Sharing the field among bonds: the XYZ model in a field on an infinite comb

Each site has a spin ½ with Pauli matrices X, Y, Z, and a string is a product of these. H is the sum of h over all shifts of the site numbers by multiples of 2. Enclose the ground-state energy per cell, e₀, for
  (a) h = −8X₁X₂ − 2Y₁Y₂ − 4X₁X₃ − Y₁Y₃ − 8Z₁ − 4Z₂
  (b) h = −18X₁X₂ − 2Y₁Y₂ − 9X₁X₃ − Y₁Y₃ − 12Z₁ − 6Z₂
  (c) h = −3X₁X₂ + Y₁Y₂ − 5X₁X₃ + Y₁Y₃ − 8Z₁ − 8Z₂
  (d) h = −3X₁X₂ + Y₁Y₂ − 3X₁X₃ + Y₁Y₃ − Z₁Z₃ − 6Z₁ − 8Z₂

Bounds are rounded outwards (lower ones down, upper ones up). Percentages come from the rounded numbers as printed.

(a) Giving each term its own lowest eigenvalue, e₀ ≥ −27. On one bond, ZZ = q = ±1 is conserved, so YY = −qXX and the second Z is q times the first. That leaves two anticommuting strings, so xXX + yYY + zZZ with fields −b and −b′ has the lowest level qz − √((x − qy)² + (b + qb′)²), listed below for q = 1 and then −1. Each site's field may be divided among its bonds so as to raise the total. Split h, up to shifts, into the left sides of
  −8X₁X₂ − 2Y₁Y₂ − 4Z₁ − 4Z₂ ≥ min(−√(6² + 8²), −√(10² + 0²)) = −10
  −4X₁X₃ − Y₁Y₃ − 2Z₁ − 2Z₃ ≥ min(−√(3² + 4²), −√(5² + 0²)) = −5
So e₀ ≥ −15.

Both values of q tie on every bond, as these fields are tuned to make a product state exact. With ⟨Z⟩ = 1/2 and ⟨X⟩ = √3/2 on every site, ⟨h⟩ = −12·(3/4) − 12·(1/2) = −15. The bounds meet, so e₀ = −15.

(b) Term by term, e₀ ≥ −48. Split h, up to shifts, into the left sides of
  −18X₁X₂ − 2Y₁Y₂ − 6Z₁ − 6Z₂ ≥ min(−√(16² + 12²), −√(20² + 0²)) = −20
  −9X₁X₃ − Y₁Y₃ − 3Z₁ − 3Z₃ ≥ min(−√(8² + 6²), −√(10² + 0²)) = −10
So e₀ ≥ −30.

With ⟨Z⟩ = 1/3 and ⟨X⟩ = 2√2/3 on every site, ⟨h⟩ = −27·(8/9) − 18·(1/3) = −30. The bounds meet, so e₀ = −30.

(c) Term by term, e₀ ≥ −26. Split h, up to shifts, into the left sides of
  −3X₁X₂ + Y₁Y₂ − 8Z₂ ≥ min(−√(4² + 8²), −√(2² + 8²)) = −4√5
  −5X₁X₃ + Y₁Y₃ − 4Z₁ − 4Z₃ ≥ min(−√(6² + 8²), −√(4² + 0²)) = −10
So e₀ ≥ −10 − 4√5 ≥ −18.9443.

For an upper bound, take the state (unnormalized, with Z = 1 on ↑), repeated every two sites:
  7|↑↑⟩ + |↑↓⟩ + 2|↓↑⟩ + |↓↓⟩ on sites 1 and 2, with ⟨X₁⟩ = 6/11, ⟨Y₁⟩ = 0, ⟨Z₁⟩ = 9/11, ⟨Z₂⟩ = 51/55, ⟨X₁X₂⟩ = 18/55, ⟨Y₁Y₂⟩ = −2/11
A term's mean is the product of its parts' means in the blocks. This gives ⟨h⟩ = −3·(18/55) − 2/11 − 5·(6/11)·(6/11) − 8·(9/11) − 8·(51/55) ≤ −16.6148.

Hence −18.9443 ≤ e₀ ≤ −16.6148, a gap of 14% of the trial energy's depth below the spectrum's mean (at 0). A ring of 12 sites gives −17.574 (uncertified).

(d) Term by term, e₀ ≥ −23. Split h, up to shifts, into the left sides of
  −3X₁X₂ + Y₁Y₂ − 8Z₂ ≥ −4√5
  −3X₁X₃ + Y₁Y₃ − Z₁Z₃ − 3Z₁ − 3Z₃ ≥ min(−1 − √(4² + 6²), 1 − √(2² + 0²)) = −1 − 2√13
So e₀ ≥ −1 − 4√5 − 2√13 ≥ −17.1554.

For an upper bound, take the state, repeated every two sites:
  7|↑↑⟩ + |↓↓⟩ on sites 1 and 2, with ⟨X₁⟩ = ⟨Y₁⟩ = 0, ⟨Z₁⟩ = ⟨Z₂⟩ = 24/25, ⟨X₁X₂⟩ = 7/25, ⟨Y₁Y₂⟩ = −7/25
This gives ⟨h⟩ = −3·(7/25) − 7/25 − (24/25)·(24/25) − 6·(24/25) − 8·(24/25) = −15.4816.

Hence −17.1554 ≤ e₀ ≤ −15.4816, a gap of 11% of the trial energy's depth below the spectrum's mean (at 0). A ring of 12 sites gives −16.031.